Borromean windows of ABCD and its parts, in exponential wells

Particles move in the three-dimensional continuum at zero total momentum, with H = Σkᵢpᵢ² + gΣxᵢⱼ v(rᵢⱼ), p = −i∇ and v(r) = −exp(−r). Here k = ħ²/2m is 1/4 for A, 1 for B, 1/4 for C and 1 for D, and x is 1 for AB, 0.28 for AC, 1 for AD, 0.5 for BC, 0 for BD and 1 for CD. For ABC, ABD, ACD, BCD and ABCD, numbered as written, bound the critical g above which H has negative spectrum. Which can be bound while none of their parts is?

Bounds are rounded outwards (lower ones down, upper ones up), which can only narrow a proved window. The table's ratios come from the printed bounds, and are also rounded outwards.

Counting nodes at zero energy shows that p² + gv first binds at g₀ ∈ [1.4457, 1.4458]. So a pair binds at g₀(kᵢ + kⱼ)/x, which is in [1.807, 1.808] for AB, [2.581, 2.582] for AC, [1.807, 1.808] for AD, [3.614, 3.615] for BC and [1.807, 1.808] for CD.
If the kinetic energy T is at least Σaᵢⱼpᵢⱼ², with each pᵢⱼ conjugate to rᵢⱼ, then H ≥ 0 for g ≤ g₀ min(a/x). The naive shares (kᵢ + kⱼ)/(number of bodies − 1) drop each pair's overall motion, and Hall and Post's (kᵢ + kⱼ)(mᵢ + mⱼ)/Σm do not. Better still, take a simplex with squared edges Dᵢⱼ, put (Dⱼₗ − Dᵢₗ)/2Dᵢⱼ of each spectator's pₗ into pᵢⱼ, match T whenever pᵢ = −pⱼ and the rest vanish, and tune D until a is nearly proportional to x. Shares and their equations are exact rationals, used unrounded, and decimals of a/x are rounded down. In the other direction, a trial state has negative energy above g = ⟨T⟩/⟨−Σxv⟩.

ABC. For AB, AC and BC, the naive a/x = (5/8, 25/28, 5/4) gives 0.903, and Hall and Post's (25/36, 1.587, 25/18) gives 1.003. Edges D₁₂ = 33, D₁₃ = 30 and D₂₃ = 45 give p₁₂ = (p₁ − p₂)/2 + (5/22)p₃, p₁₃ = (p₁ − p₃)/2 + (1/5)p₂ and p₂₃ = (p₂ − p₃)/2 − (1/30)p₁. Matching needs
a₁₂ + 0.09 a₁₃ + 0.2844 a₂₃ ≈ 1.25
0.0744 a₁₂ + a₁₃ + 0.2178 a₂₃ ≈ 0.5
0.5289 a₁₂ + 0.49 a₁₃ + a₂₃ ≈ 1.25
so T ≈ 1.071 p₁₂² + 0.3039 p₁₃² + 0.5349 p₂₃². Now a/x ≥ (1.070, 1.085, 1.069), and nothing binds up to 1.545. A Gaussian with ⟨r²⟩ ≈ (14.4, 13.1, 19.4) has ⟨T⟩ ≤ 0.2821 and ⟨Σxv⟩ ≤ −0.1199, so its energy is negative from g = 2.353.

ABD. For AB and AD, the naive a/x = (5/8, 5/8) gives 0.903, and Hall and Post's (25/24, 25/24) gives 1.505. Edges D₁₂ = 34, D₁₃ = 34 and D₂₃ = 61 give p₁₂ = (p₁ − p₂)/2 + (27/68)p₃, p₁₃ = (p₁ − p₃)/2 + (27/68)p₂ and p₂₃ = (p₂ − p₃)/2. Matching needs
a₁₂ + (49/4624) a₁₃ + (1/4) a₂₃ = 5/4
(49/4624) a₁₂ + a₁₃ + (1/4) a₂₃ = 5/4
(3721/4624) a₁₂ + (3721/4624) a₁₃ + a₂₃ = 2
so T = (2312/1875) p₁₂² + (2312/1875) p₁₃² + (29/1875) p₂₃². Now a/x ≥ (1.233, 1.233), and nothing binds up to 1.782. A Gaussian with ⟨r²⟩ ≈ (15.1, 15.1, 27.1) has ⟨T⟩ ≤ 0.3696 and ⟨Σxv⟩ ≤ −0.1366, so its energy is negative from g = 2.706.

ACD. For AC, AD and CD, the naive a/x = (25/28, 5/8, 5/8) gives 0.903, and Hall and Post's (1.587, 25/36, 25/36) gives 1.003. Edges D₁₂ = 17, D₁₃ = 22 and D₂₃ = 22 give p₁₂ = (p₁ − p₂)/2, p₁₃ = (p₁ − p₃)/2 + (5/44)p₂ and p₂₃ = (p₂ − p₃)/2 + (5/44)p₁. Matching needs
a₁₂ + 0.1493 a₁₃ + 0.1493 a₂₃ ≈ 0.5
(1/4) a₁₂ + a₁₃ + 0.3765 a₂₃ ≈ 1.25
(1/4) a₁₂ + 0.3765 a₁₃ + a₂₃ ≈ 1.25
so T ≈ 0.2420 p₁₂² + 0.8641 p₁₃² + 0.8641 p₂₃². Now a/x ≥ (0.8643, 0.8641, 0.8641), and nothing binds up to 1.249. A Gaussian with ⟨r²⟩ ≈ (12.3, 15.6, 15.6) has ⟨T⟩ ≤ 0.2932 and ⟨Σxv⟩ ≤ −0.1550, so its energy is negative from g = 1.892.

BCD. For BC and CD, the naive a/x = (5/4, 5/8) gives 0.903, and Hall and Post's (25/12, 25/24) gives 1.505. Better, B's motion relative to CD has the kinetic coefficient 6/5, which its own pairs can share, and that holds them unbound up to g₀ × (6/5)/0.5 ≥ 3.469. So CD's bound, 1.807, applies to BCD too.

ABCD. For AB, AC, AD, BC and CD, the naive a/x = (5/12, 25/42, 5/12, 5/6, 5/12) gives 0.602, and Hall and Post's (5/8, 10/7, 5/8, 5/4, 5/8) gives 0.903. Edges D₁₂ = 320, D₁₃ = 90, D₁₄ = 120, D₂₃ = 333, D₂₄ = 385 and D₃₄ = 120 give p₁₂ = (p₁ − p₂)/2 + (243/640)p₃ + (53/128)p₄, p₁₃ = (p₁ − p₃)/2 + (13/180)p₂, p₁₄ = (p₁ − p₄)/2 + (13/48)p₂ + (1/8)p₃, p₂₃ = (p₂ − p₃)/2 − (115/333)p₁ − (265/666)p₄, p₂₄ = (p₂ − p₄)/2 − (20/77)p₁ − (213/770)p₃ and p₃₄ = (p₃ − p₄)/2 + (1/8)p₁ + (13/60)p₂. Matching needs
a₁₂ + 0.1830 a₁₃ + 0.0525 a₁₄ + 0.7146 a₂₃ + 0.5772 a₂₄ + 0.0084 a₃₄ ≈ 1.25
0.0145 a₁₂ + a₁₃ + (9/64) a₁₄ + 0.0239 a₂₃ + 0.00029 a₂₄ + (9/64) a₃₄ ≈ 0.5
0.0074 a₁₂ + (1/4) a₁₃ + a₁₄ + 0.0028 a₂₃ + 0.0577 a₂₄ + (25/64) a₃₄ ≈ 1.25
0.7739 a₁₂ + 0.3274 a₁₃ + 0.0213 a₁₄ + a₂₃ + 0.6031 a₂₄ + 0.0803 a₃₄ ≈ 1.25
0.8355 a₁₂ + 0.0052 a₁₃ + 0.5942 a₁₄ + 0.8062 a₂₃ + a₂₄ + 0.5136 a₃₄ ≈ 2
0.0012 a₁₂ + (1/4) a₁₃ + (25/64) a₁₄ + 0.0104 a₂₃ + 0.0499 a₂₄ + a₃₄ ≈ 1.25
so T ≈ 0.8468 p₁₂² + 0.2381 p₁₃² + 0.8497 p₁₄² + 0.4285 p₂₃² + 0.002784 p₂₄² + 0.8530 p₃₄². Now a/x ≥ (0.8468, 0.8501, 0.8496, 0.8570, 0.8529), and nothing binds up to 1.224. A Gaussian with ⟨r²⟩ ≈ (21.5, 10.1, 13.7, 23.7, 29.7, 13.8) has ⟨T⟩ ≤ 0.4639 and ⟨Σxv⟩ ≤ −0.2462, so its energy is negative from g = 1.885.

Sums of correlated Gaussians (their number and time in brackets) give upper bounds. A cluster also has negative spectrum once any part of it does, which gives the better upper bound 1.808 for ABC (from AB), 1.808 for ABD (from AB) and 1.808 for BCD (from CD). The last column is the critical g relative to the g at which one of the cluster's pairs first binds, so it is at most 1.
cluster | critical g ≥ | ≤, small basis | ≤, large basis | ratio
ABC | 1.545 | 1.850 (8, 0.1 s) | 1.811 (32, 0.7 s) | [0.854, 1.000]
ABD | 1.782 | 1.862 (8, 0.1 s) | 1.810 (32, 0.6 s) | [0.985, 1.000]
ACD | 1.249 | 1.521 (8, 0.1 s) | 1.498 (32, 0.8 s) | [0.690, 0.829]
BCD | 1.807 | 1.815 (8, 0.08 s) | 1.810 (32, 0.5 s) | [0.999, 1.000]
ABCD | 1.224 | 1.541 (10, 0.2 s) | 1.496 (48, 2.0 s) | [0.676, 0.828]
For ABC no window below the pair's 1.807 is proved. For ABD no window below the pair's 1.807 is proved. ACD is bound with no bound part for 1.498 < g ≤ 1.807. BCD has exactly the critical g of CD, and so no window. ABCD has negative spectrum before any pair does, but ACD is only excluded up to 1.249, so which of them binds first is undecided.